22 spin-polarized electrons on Haldane's sphere at 2l = 32 with Coulomb repulsion in the n = 1 level

N = 22 spin-polarized electrons share the 33 orbitals of one Landau level on a sphere, a finite shell with l = 16. That is one flux quantum below the value 2l = (3/2) N of the conjugate Laughlin ν = 2/3 state. With n_m the number of pairs of angular momentum 2l − m (m odd), and Haldane's pseudopotentials V_m as coefficients,
H = 0.4514 n₁ + 0.3506 n₃ + 0.2623 n₅ + 0.2223 n₇ + 0.1982 n₉ + 0.1819 n₁₁ + 0.1701 n₁₃ + 0.1612 n₁₅ + 0.1544 n₁₇ + 0.149 n₁₉ + 0.1449 n₂₁ + 0.1416 n₂₃ + 0.1391 n₂₅ + 0.1373 n₂₇ + 0.1361 n₂₉ + 0.1354 n₃₁.
These are the rounded values for 1/r (in units of e²/εℓ) in the n = 1 Landau level, with r the chord in magnetic lengths ℓ and radius √15. There is no neutralizing background. Bound the ground-state energy E.

Bounds are rounded outwards (lower ones down, upper ones up), and the certificate's constant down. Gaps come from the printed numbers, and the shares of the excess are rounded to sum to 100%.

The 16 numbers n_m ≥ 0 sum to 231. Spread evenly over the pair states they give 54.289, the mean energy of all 1.9×10⁸ states. The occupations 001111111111100000001111111111100 of the L_z orbitals give E ≤ 53.372. An unrestricted determinant (0.7 s) gives E ≤ 53.271. Gaps to the best upper bound are given as shares of the 1.018 gained below that mean.

Minimizing ⟨H⟩ over mean n_m, under conditions that every state obeys, bounds E from below. The rank-k density multipole has the square G_k = 22 + 2 Σ R_k(m) n_m ≥ 0, where the 6j symbol in R_k(m) = 33(−1)^m{16 16 32−m; 16 16 k} makes it a polynomial in x = (32 − m)(33 − m)/544 − 1: R₁ = x, R₂ = (1632 x² + 3 x − 544)/1085. The eleven holes form h_m = n_m − (1/3) w_m ≥ 0 pairs in a channel of w_m states, so n₁ ≥ 21, n₃ ≥ 59/3, n₅ ≥ 55/3 and so on.
With G₁ alone, the minimum 44.365 has n₉ ≈ 143.98 and n₁₁ ≈ 87.02, where R₁ ≈ 0.015, −0.151 and G₁ = 0. Dually, with rounded multipliers, every V_m ≥ 0.1967 + 0.0985 R₁, and Σ R_k n_m ≥ −11, so E ≥ 231·0.1967 − 11·0.0985 ≥ 44.354.
With G₁ and G₂ alone, the minimum 48.797 has n₅ ≈ 59.41, n₇ ≈ 114.85 and n₃₁ ≈ 56.74, where R₂ ≈ −0.272, −0.444, 0.989 and G₁ = G₂ = 0. Dually, again with rounded multipliers, every V_m ≥ 0.2213 + 0.1493 R₁ + 0.0635 R₂, so E ≥ 231·0.2213 − 11·0.2128 ≥ 48.779.
With G₁, …, G₃ alone, the minimum 51.873 has n₁ ≈ 16.61, n₅ ≈ 107.87, n₁₇ ≈ 39.14 and n₁₉ ≈ 67.39, where R₃ ≈ 0.174, −0.441, 0.405, 0.265 and G₁ = G₂ = G₃ = 0.
With G₁, …, G₄ alone, the minimum 52.404 has n₁ ≈ 23.72, n₅ ≈ 87.61, n₁₅ ≈ 93.76, n₁₇ ≈ 4.93 and n₃₁ ≈ 20.98, where R₄ ≈ −0.136, −0.109, −0.178, −0.369, 0.963 and G₁ = G₂ = G₃ = G₄ = 0.
Each row gives the bound, and the multipole that its minimum violates most, both from unrounded n_m.
conditions | E ≥ | gap | worst multipole | time
G_k, k ≤ 1 | 44.365 | 875% | G₂ = −204 | <1 ms
G_k, k ≤ 2 | 48.797 | 439% | G₃ = −206 | <1 ms
G_k, k ≤ 3 | 51.873 | 137% | G₄ = −93 | 2 ms
G_k, k ≤ 4 | 52.404 | 85% | G₁₇ = −58 | 2 ms
G_k, k ≤ 5 | 52.436 | 82% | G₇ = −62 | 2 ms
G_k, k ≤ 6 | 52.436 | 82% | G₇ = −62 | 3 ms
G_k, k ≤ 8 | 52.482 | 78% | G₉ = −96 | 3 ms
G_k, k ≤ 10 | 52.708 | 55% | G₁₆ = −25 | 7 ms
G_k, k ≤ 12 | 52.721 | 54% | G₁₅ = −31 | 10 ms
G_k, k ≤ 16 | 52.747 | 51% | G₁₇ = −7.4 | 20 ms
G_k, k ≤ 20 | 52.750 | 51% | G₂₁ = −5.3 | 30 ms
G_k, k ≤ 28 | 52.756 | 51% | G₃₀ = −0.53 | 50 ms
G_k, k ≤ 32 | 52.757 | 50% | all ≥ 0 | 70 ms
all G_k, holes | 52.866 | 40% | all ≥ 0 | 0.1 s
Onsager's choice, subtracting the potential's own multipole expansion, gives 51.474 (gap 177%).

A rounded certificate for the full linear program subtracts
0.08952 G₁ + 0.05222 G₂ + 0.02237 G₃ + 0.00548 G₄ + 0.00052 G₇ + 0.00041 G₈ + 0.00068 G₁₅ + 0.00125 G₁₆ + 0.00139 G₁₇ + 0.00076 G₁₈ + 0.0157 h₃ + 0.00041 h₉ + 0.0006 h₁₁ + 0.0004 h₂₅ + 0.00002 h₂₇
from H, leaving the constant −3.515337 and pair energies ≥ 0.244068. So E ≥ 231·0.244068 − 3.515337 ≥ 52.864. The best trial state's excess of 0.407 over that sits, by unrounded values, in h₃ (25%), G₂ (24%), G₃ (19%), G₁ (15%) and G₄ (7%), with the other 10% in smaller terms. The unrounded certificate, which isn't printed, proves the stronger 52.866.

For cubic O, O†O + OO† has no three-body part, so it constrains the n_m too. Its positivity for O = a†a†a† (T1: 43 blocks up to 6×6, 0.1 s) leaves the bound as it is. Adding O = a†a†a (T2: 47 blocks up to 16×16, 0.4 s) gives 53.020 (gap 25%). In all, 53.020 ≤ E ≤ 53.271, with the lower bound from the run with T2, whose own certificate isn't printed.

The mean n_m for m ≤ 19 at each optimum, and the structure factor from all the unrounded n_m (uncertified):
m | x | spread evenly | linear program | + T1, T2 | best trial
1 | 0.82 | 27.56 | 22.06 | 23.34 | 22.81
3 | 0.60 | 25.81 | 19.67 | 21.40 | 26.12
5 | 0.39 | 24.06 | 40.52 | 31.19 | 26.98
7 | 0.19 | 22.31 | 21.82 | 25.01 | 23.56
9 | 0.01 | 20.56 | 15.67 | 20.54 | 19.87
11 | −0.15 | 18.81 | 14.33 | 17.04 | 17.80
13 | −0.30 | 17.06 | 15.35 | 14.96 | 16.75
15 | −0.44 | 15.31 | 19.26 | 14.35 | 15.77
17 | −0.56 | 13.56 | 16.38 | 14.17 | 14.38
19 | −0.67 | 11.81 | 14.54 | 13.35 | 12.54
G_k/22 for k = 1, …, 12, linear program: 0, 0, 0, 0, 1.01, 1.51, 0, 0, 0.06, 0.64, 0.68, 1.14.
+ T1, T2: 0.00, 0.02, 0.08, 0.26, 1.17, 0.48, 0.29, 0.24, 0.30, 0.49, 0.60, 0.64.
Best trial: 0.03, 0.08, 0.16, 0.25, 0.67, 0.67, 0.45, 0.44, 0.45, 0.45, 0.43, 0.40.

Adding ⟨H⟩ ≤ 53.271 and extremizing each quantity proves that every ground state has 21.00 ≤ ⟨n₁⟩ ≤ 27.35, 19.66 ≤ ⟨n₃⟩ ≤ 32.12, 1.65 ≤ ⟨G₆⟩ ≤ 34.03 and G₁ ≤ 2.79. As L(L + 1) = 272 G₁, its angular momentum is L ≤ 27, out of a possible 121.